Exactly solvable pieces for the spin-1 Heisenberg model on the rhombohedral lattice, J = (1, 1/3)

Spins 1 sit on the infinite rhombohedral lattice (triangular layers in ABC stacking). Its 3D cell has one site (A), and A(1,−1,0) is A shifted by (1,−1,0) cells. Each cell's six bonds form two symmetry classes:
class 1, J₁ = 1: A–A(1,−1,0), A–A(1,0,1), A–A(0,1,1) (in a layer, making sheets)
class 2, J₂ = 1/3: A–A(1,0,0), A–A(0,1,0), A–A(0,0,1) (between layers, making a connected net)
H = Σ J Sᵢ·Sⱼ counts each bond once, with ħ = 1. Bound the ground-state energy per site, e.

Decimal bounds are rounded outwards (lower ones down, upper ones up). Gaps and percentages come from the printed numbers.

Let cₖ be the mean of ⟨S·S⟩ over class k. The classes have 3 and 3 bonds per site, so e = 3c₁ + c₂. An operator inequality on a small piece, averaged over its symmetry copies, constrains c₁ and c₂ in any state. Minimizing e under such constraints gives a lower bound. A piece's sites are numbered as listed, and a sum of spins shares its letter with its quantum number.

Single bonds allow −2 ≤ c₁, c₂ ≤ 1, so e ≥ −8, with the optimum c = (−2, −2).

Stars.
(a) On the six-arm star {A, A(1,−1,0), A(−1,1,0), A(1,0,1), A(−1,0,−1), A(0,1,1), A(0,−1,−1)}, K = S₂+…+S₇ and T = S₁+K give S₁·K = (1/2)T(T+1) − (1/2)K(K+1) − 1, with minimum −7 at (K, T) = (6, 5) (next −6 at (5, 4), then −5 at (4, 3)). Its six bonds of class 1 give 6c₁ ≥ −7, which the last optimum's −12 violates.
(b) On the twelve-arm star {A, A(1,0,0), A(−1,0,0), A(0,1,0), A(0,−1,0), A(0,0,1), A(0,0,−1), A(1,−1,0), A(−1,1,0), A(1,0,1), A(−1,0,−1), A(0,1,1), A(0,−1,−1)}, K = S₂+…+S₁₃ and T = S₁+K give S₁·K = (1/2)T(T+1) − (1/2)K(K+1) − 1, with minimum −13 at (K, T) = (12, 11) (next −12 at (11, 10), then −11 at (10, 9)). Its six class-1 and six class-2 bonds give 6c₁ + 6c₂ ≥ −13, which the last optimum's −24 violates.
By (a) and (b), e = (1/3)(6c₁) + (1/6)(6c₁ + 6c₂) ≥ −7/3 − 13/6 = −9/2, now at c = (−7/6, −1).

Simplices.
(c) On the triangle {A, A(1,−1,0), A(0,−1,−1)}, T = S₁+S₂+S₃ gives S₁·S₂ + S₁·S₃ + S₂·S₃ = (1/2)T(T+1) − 3, with minimum −3 at T = 0 (next −2 at 1, then 0 at 2). Its three bonds of class 1 give 3c₁ ≥ −3, which the last optimum's −7/2 violates.
(d) On the tetrahedron {A, A(1,0,0), A(0,1,0), A(0,0,−1)}, T = S₁+S₂+S₃+S₄ gives S₁·S₂ + S₁·S₃ + S₁·S₄ + S₂·S₃ + S₂·S₄ + S₃·S₄ = (1/2)T(T+1) − 4, with minimum −4 at T = 0 (next −3 at 1, then −1 at 2). Its bonds 2–3, 2–4, 3–4 (class 1) and 1–2, 1–3, 1–4 (class 2) give 3c₁ + 3c₂ ≥ −4, which the last optimum's −13/2 violates.
By (c) and (d), e = (2/3)(3c₁) + (1/3)(3c₁ + 3c₂) ≥ −2 − 4/3 = −10/3, now at c = (−1, −1/3).

Complete multipartite pieces gain nothing, as c = (−1, −1/3) still satisfies all 5 inequalities kept for these pieces, which aren't listed here.

Pieces with weighted inner bonds.
(e) On the 6-site piece {A, A(1,0,0), A(0,1,0), A(0,0,−1), A(1,−1,0), A(1,0,1)}, K = S₁+S₂, L = S₃+S₄, M = S₅+S₆, N = L+M and T = K+N give 3K·N + 3S₅·S₆ + 3S₃·S₄ + 4S₁·S₂ = (3/2)T(T+1) − (3/2)N(N+1) + (3/2)M(M+1) + (3/2)L(L+1) + (1/2)K(K+1) − 20, with minimum −20 at (K, L, M, N, T) = (0, 0, 0, 0, 0), (2, 1, 1, 2, 0), (2, 1, 2, 3, 1) and (2, 2, 2, 4, 2) (next −19 at (1, 0, 1, 1, 0) and (1, 1, 1, 2, 1)), up to swapping like groups of sites. Its six class-1 and five class-2 bonds, counted with their weights, give 18c₁ + 16c₂ ≥ −20, which the last optimum's −70/3 violates.
(f) On the three-triangle windmill {A, A(1,−1,0), A(1,0,1), A(−1,1,0), A(0,1,1), A(−1,0,−1), A(0,−1,−1)}, K = S₂+S₃, L = S₄+S₅, M = S₆+S₇, N = K+L+M and T = S₁+N give 2S₁·N + S₆·S₇ + S₄·S₅ + S₂·S₃ = T(T+1) − N(N+1) + (1/2)M(M+1) + (1/2)L(L+1) + (1/2)K(K+1) − 8, with minimum −11 at (K, L, M, N, T) = (1, 1, 1, 3, 2), (1, 1, 2, 4, 3), (1, 2, 2, 5, 4) and (2, 2, 2, 6, 5) (next −10), up to swapping like groups of sites. Its nine bonds of class 1, counted with their weights, give 15c₁ ≥ −11, which the last optimum's −15 violates.
By (e) and (f), e = (1/16)(18c₁ + 16c₂) + (1/8)(15c₁) ≥ −5/4 − 11/8 = −21/8, now at c = (−11/15, −17/40).

Trial states give upper bounds.
Point the spins in a plane, and turn them by 0°, 225° and 225° per cell along the three axes. Then c₁ = (1/3)cos 90° + (2/3)cos 135° and c₂ = (1/3)cos 0° + (2/3)cos 135°, so e ≤ −1.5522.
Put A up, reversing with each step along the second or third axis. Then 2 of 3 and 2 of 3 bonds are antiparallel, so c = (−1/3, −1/3) and e ≤ −4/3 < −1.3333.
On each antiparallel bond of class 1, with i up and j down, now apply exp(−2iθ SˣᵢSʸⱼ), and write s = sin θ, u = cos θ. These gates commute, and a partner of spin S shortens a site's mean spin by u^(2S). Summing 2S over a site's partners gives m = 8. With g = uᵐ⁻¹, a gated bond's ⟨S·S⟩ is multiplied by gᵢgⱼ + s(gᵢ + gⱼ), and any other's by u^(2S) for each partner that its ends don't share:
  c₁ = (1/3)u⁸ − (2/3)u¹⁴ − (4/3)su⁷
  c₂ = −(1/3)u¹⁶
At s = 0.15, c ≈ (−0.44885, −0.27785) and e ≤ −1.6244.
Or isolate the braced square {A, A(1,0,1), A(1,−1,0), A(0,1,1)}, repeated by (1,1,1), (1,−1,1) and (1,−1,−1). Rotation-averaged ground states make all other bonds vanish. On {A, A(1,0,1), A(1,−1,0), A(0,1,1)}, K = S₃+S₄ and T = S₁+S₂+K give S₁·S₂ + S₁·K + S₂·K = (1/2)T(T+1) − (1/2)K(K+1) − 2, with minimum −5 at (K, T) = (2, 0). So e ≤ (−5)/4 = −5/4 = −1.25.

Each row keeps the pieces above it, except in the last column. Gaps run from the exact fractions above to the −1.6244 of the gated state, relative to its magnitude.
pieces added | inequalities kept for these pieces (the strongest for each left side) | e ≥ | gap | e ≥ from these and single bonds
single bonds | 4 | −8.0000 | 392% | −8.0000
stars | 7 | −4.5000 | 177% | −4.5000
simplices | 3 | −3.3334 | 105% | −3.3334
complete multipartite pieces | 5 | −3.3334 | 105% | −5.5000
pieces with weighted inner bonds | 96 | −2.6250 | 62% | −2.6250
The last column also rests on:
  4c₁ ≥ −6, from equal weights on the square {A, A(1,−1,0), A(1,0,1), A(0,−1,−1)} (opposite corners first)
  4c₁ + 2c₂ ≥ −8, from equal weights on the complete bipartite graph of 2 + 3 sites {A, A(1,−1,0), A(1,0,0), A(1,0,1), A(0,−1,−1)}
  for complete multipartite pieces, e = (1/4)(4c₁) + (1/2)(4c₁ + 2c₂) ≥ −3/2 − 4 = −11/2
Of the inequalities kept in all rows together, 103 aren't printed above, as no bound in the table needs them.

So −2.6250 ≤ e ≤ −1.6244. The gated state leaves slack 7.4751 in (e) and 4.2673 in (f). Multiplied by 1/16 and 1/8, that is 47% and 53% of the gap of 1.0006. With e ≤ −1.6244, single bonds and the lettered inequalities force −0.734 ≤ c₁ ≤ −0.199; −1.026 ≤ c₂ ≤ 0.576.

Varying J₂ alone also uses:
  6c₁ + 12c₂ ≥ −10, from weights 2 (1–2, 1–3, 1–4, 1–5, 1–6, 1–7) and 1 (2–3, 2–4, 3–4, 5–6, 5–7, 6–7) on the 7-site piece {A, A(1,0,0), A(0,1,0), A(0,0,−1), A(−1,0,0), A(0,−1,0), A(0,0,1)}
The bound is then a broken line:
J₂ | optimal c | e ≥
0 to 8/9 | (−11/15, −17/40) | −11/5 − (51/40)J₂
8/9 to 2 | (−2/3, −1/2) | −2 − (3/2)J₂